Proving Temple's hypothesis for ¹Ag, ³Bu and ¹Bu in He₂H₂⁴⁺ (R × 2R rectangle, R = 1.5 bohr)

Two electrons move in the continuum around fixed nuclei: He(1), H(1), He(2) and H(2) go round a rectangle, whose side He(1)–H(1) is R and whose side H(1)–He(2) is 2R, where R = 1.5. In atomic units Ĥ = h₁ + h₂ + 1/r₁₂, with h = −∇²/2 − 2/r_He(1) − 1/r_H(1) − 2/r_He(2) − 1/r_H(2). Energies omit the nuclear repulsion, 2·2/1.5 + 2·2/3 + 1/3.354 + 4/3.354 ≈ 5.491. The point group is C2h, with He(1) at (1.68, 0, 0), H(1) at (1.01, 1.34, 0), He(2) at (−1.68, 0, 0) and H(2) at (−1.01, −1.34, 0). In each of the sectors ¹Ag (totally symmetric), ³Bu (transforming like x) and ¹Bu, the levels are E₀ ≤ E₁ ≤ …, with each multiplet counted once. How much repulsion must a bound on E₁ keep for Temple's inequality to bound E₀?

Bounds are rounded outwards (lower ones and ρ down, upper ones up). Gaps and widths come from the printed numbers, and the gaps are rounded up.

For a normalized ψ of K symmetrized correlated Gaussians, λ = ⟨Ĥ⟩ is an upper bound and r = (Ĥ − λ)ψ is the residual. If λ < ρ ≤ E₁, then (Ĥ − E₀)(Ĥ − ρ) ≥ 0, which gives Temple's E₀ ≥ λ − ‖r‖²/(ρ − λ). Even with half its kinetic energy, h is certified to stay above −6.8. So with T the electrons' kinetic energy and any s > 0, Ĥ + c ≥ (T + s)/2 for c = 13.6 + s/2. Dividing the product by Ĥ + c discounts the residual's short wavelengths, and gives the weighted bound E₀ ≥ λ − μ(ρ + c)/(ρ − λ) for a certified μ ≥ 2⟨r|(T + s)⁻¹|r⟩. Both norms are rounded up far enough to cover the rounding of λ.

The states of h below −1.04 are counted by the eigenvalues above 1 of its Birman–Schwinger kernel. Expanding that in 1540 Sturmians, with a bound on the rest, shows that eigenvalue number 21 is at most 0.963, so there are only 20: 7×ag + 7×bu + 4×au + 2×bg. Gaussian orbitals |i⟩ approximate those, and bg + 2×ag + 3×bu + au more allow for correlation. Bounds on their residuals prove h ≥ Σ eᵢ|i⟩⟨i| − 1.04(1 − P), where P projects on all 27. These are the main ones used below, with their radius about the centre of charge, their mean inverse distance from each kind of centre (which shows where they sit) and their e:

orbital | √⟨r²⟩ | ⟨1/r_He(1)⟩ | ⟨1/r_H(1)⟩ | e
1ag | 1.75 | 1.09 | 0.55 | −3.679
1bu | 1.81 | 1.15 | 0.54 | −3.612
2ag | 1.80 | 0.67 | 0.68 | −2.394
2bu | 1.98 | 0.53 | 0.76 | −2.380
3ag | 2.1 | 0.52 | 0.62 | −1.982
4ag | 2.9 | 0.43 | 0.37 | −1.632
3bu | 3.2 | 0.45 | 0.37 | −1.551
6bu | 3.6 | 0.32 | 0.36 | −1.222

Without repulsion a configuration has its bare energy, the sum of its e. A state with an electron outside P is only known to lie above −3.679 − 1.04 = −4.719, a ceiling on every bound from these orbitals. Bazley's projection restores part of the repulsion: by Cauchy–Schwarz, 1/r₁₂ is at least the operator that is (Q r₁₂ Q)⁻¹ on a set Q of configurations and 0 elsewhere, so that replacement lowers every level. A bound is set either by an eigenvalue of the matrix inside Q or by something left outside. Q starts from the lowest two configurations. Each later step adds the lowest one outside if that holds the bound down, and otherwise the one that gains most at that step. The first few give a certificate: with their bare energies D on a diagonal and a rounded matrix M ≥ Q r₁₂ Q, completing squares in D + M⁻¹ − x leaves as many negative ones as there are eigenvalues below x. That is done with the exact M⁻¹ and shown rounded, without terms under 0.0005, and rounding M and x can leave it a little below the table's row for the same configurations. The conclusions use each table's last row, and not these short certificates. Each table also shows how far below λ the two bounds on E₀ fall with that ρ, rounded up.

¹Ag has 9·10/2 (ag⊗ag) + 10·11/2 (bu⊗bu) + 5·6/2 (au⊗au) + 3·4/2 (bg⊗bg) = 121 configurations. With K = 256 (110 s), λ = −6.9740457, ‖r‖² = 0.0680, s = 2, c = 14.6 and μ = 1.84×10⁻⁶.

added to Q | its bare energy | ρ set by | ρ | ρ − λ | Temple gap | weighted gap
nothing |  | (1bu)² | −7.224 | −0.2499543 | no bound | no bound
(1ag)² | −3.679 − 3.679 = −7.358 | Q's matrix | −6.897 | 0.0770457 | 0.883 | 0.0001840
(1bu)² | −3.612 − 3.612 = −7.224 | Q's matrix | −6.397 | 0.5770457 | 0.118 | 0.0000262
1ag 2ag | −3.679 − 2.394 = −6.073 | Q's matrix | −6.386 | 0.5880457 | 0.116 | 0.0000258
1bu 3bu | −3.612 − 1.551 = −5.163 | Q's matrix | −6.379 | 0.5950457 | 0.115 | 0.0000255
1ag 4ag | −3.679 − 1.632 = −5.311 | Q's matrix | −6.371 | 0.6030457 | 0.113 | 0.0000252
(2ag)² | −2.394 − 2.394 = −4.788 | Q's matrix | −6.366 | 0.6080457 | 0.112 | 0.0000250
all 121 |  | Q's matrix | −6.304 | 0.6700457 | 0.102 | 0.0000228

In this order it takes one configuration to lift ρ above λ. For the first three, with x = −6.397:

rows of M | rows of M⁻¹, to four decimals | diagonal of D + M⁻¹ − x
2.18  −1.06  0.08 | 0.6007  0.2949  0.0389 | −0.3603
−1.06  2.22  −0.46 | 0.2949  0.6151  0.1153 | −0.2119
0.08  −0.46  2.25 | 0.0389  0.1153  0.4666 | 0.7906

The quadratic form is about 0.791(v₃ + 0.049v₁ + 0.146v₂)² − 0.362(v₁ − 0.798v₂)² + 0.0022v₂². Outside Q nothing is below 1bu 2bu at −5.992, so E₁ ≥ −6.397, against the table's −6.386.

³Bu has 9·10 (ag⊗bu) + 5·3 (au⊗bg) = 105 configurations. With K = 256 (100 s), λ = −6.96793441, ‖r‖² = 0.0687, s = 5, c = 16.1 and μ = 9.13×10⁻⁷.

added to Q | its bare energy | ρ set by | ρ | ρ − λ | Temple gap | weighted gap
nothing |  | 1ag 2bu | −6.059 | 0.90893441 | 0.0756 | 0.00001009
1ag 1bu | −3.679 − 3.612 = −7.291 | 1ag 2bu | −6.059 | 0.90893441 | 0.0756 | 0.00001009
1ag 2bu | −3.679 − 2.380 = −6.059 | 1bu 2ag | −6.006 | 0.96193441 | 0.0715 | 0.00000959
1bu 2ag | −3.612 − 2.394 = −6.006 | Q's matrix | −5.702 | 1.26593441 | 0.0543 | 0.00000750
1bu 3ag | −3.612 − 1.982 = −5.594 | Q's matrix | −5.699 | 1.26893441 | 0.0542 | 0.00000749
1ag 6bu | −3.679 − 1.222 = −4.901 | Q's matrix | −5.697 | 1.27093441 | 0.0541 | 0.00000748
2bu 4ag | −2.380 − 1.632 = −4.012 | Q's matrix | −5.696 | 1.27193441 | 0.0541 | 0.00000747
all 105 |  | Q's matrix | −5.687 | 1.28093441 | 0.0537 | 0.00000743

Dropping the repulsion already gives ρ > λ. For the first three, with x = −5.704:

rows of M | rows of M⁻¹, to four decimals | diagonal of D + M⁻¹ − x
3.27  −0.04  0.36 | 0.3108  −0.0031  −0.0453 | −1.2762
−0.04  2.58  −0.45 | −0.0031  0.4002  0.0725 | 0.0452
0.36  −0.45  2.50 | −0.0453  0.0725  0.4196 | 0.1176

The quadratic form is about −1.276(v₁ + 0.002v₂ + 0.035v₃)² + 0.119(v₃ + 0.609v₂)² + 0.0010v₂². Outside Q nothing is below 1bu 3ag at −5.594, so E₁ ≥ −5.704, against the table's −5.702.

¹Bu has 9·10 (ag⊗bu) + 5·3 (au⊗bg) = 105 configurations. With K = 256 (98 s), λ = −6.2337938, ‖r‖² = 0.0867, s = 5, c = 16.1 and μ = 5.08×10⁻⁶.

added to Q | its bare energy | ρ set by | ρ | ρ − λ | Temple gap | weighted gap
nothing |  | 1ag 2bu | −6.059 | 0.1747938 | 0.497 | 0.0002919
1ag 1bu | −3.679 − 3.612 = −7.291 | 1ag 2bu | −6.059 | 0.1747938 | 0.497 | 0.0002919
1ag 2bu | −3.679 − 2.380 = −6.059 | 1bu 2ag | −6.006 | 0.2277938 | 0.381 | 0.0002252
1bu 2ag | −3.612 − 2.394 = −6.006 | Q's matrix | −5.678 | 0.5557938 | 0.156 | 0.0000953
2ag 2bu | −2.394 − 2.380 = −4.774 | Q's matrix | −5.675 | 0.5587938 | 0.156 | 0.0000948
1ag 6bu | −3.679 − 1.222 = −4.901 | Q's matrix | −5.671 | 0.5627938 | 0.155 | 0.0000942
1bu 3ag | −3.612 − 1.982 = −5.594 | Q's matrix | −5.669 | 0.5647938 | 0.154 | 0.0000939
all 105 |  | Q's matrix | −5.660 | 0.5737938 | 0.152 | 0.0000925

Dropping the repulsion already gives ρ > λ. For the first three, with x = −5.679:

rows of M | rows of M⁻¹, to four decimals | diagonal of D + M⁻¹ − x
1.129  −0.076  −0.285 | 0.9234  0.0595  0.1333 | −0.6886
−0.076  2.327  −0.513 | 0.0595  0.4568  0.1140 | 0.0768
−0.285  −0.513  2.204 | 0.1333  0.1140  0.4975 | 0.1705

The quadratic form is about −0.689(v₁ − 0.086v₂ − 0.194v₃)² + 0.196(v₃ + 0.640v₂)² + 0.0017v₂². Outside Q nothing is below 1bu 3ag at −5.594, so E₁ ≥ −5.679, against the table's −5.678.

Below, E₀ is enclosed by λ and the smallest gap. Separate Ritz calculations bound E₁ from above. The width of E₀'s enclosure is given relative to the ionization energy (the ion's ground energy, from a separate trial function, less this level's upper bound: −3.678 + 6.974 = 3.296 for ¹Ag, −3.678 + 6.967 = 3.289 for ³Bu, −3.678 + 6.233 = 2.555 for ¹Bu).

sector | leading configurations of E₀ → E₁ (uncertified) | E₀ | width | E₁ | E₁ − E₀
¹Ag | (1ag)² (59%) → (1bu)² (53%) | [−6.9740685, −6.9740457] | 0.00069% | [−6.304, −6.225] | [0.670, 0.750]
³Bu | 1ag 1bu (over 99%) → 1ag 2bu (69%) | [−6.96794184, −6.96793441] | 0.00023% | [−5.687, −5.677] | [1.280, 1.291]
¹Bu | 1ag 1bu (91%) → 1ag 2bu (68%) | [−6.2338863, −6.2337938] | 0.0036% | [−5.66, −5.646] | [0.573, 0.588]

The second Ritz value of ψ's Gaussians, −5.674 in ³Bu and −5.628 in ¹Bu, is above E₁ and would be a false ρ. The lowest triplet is ³Bu, as the same methods give ³Ag ≥ −5.669, ³Au ≥ −5.274 and ³Bg ≥ −5.213.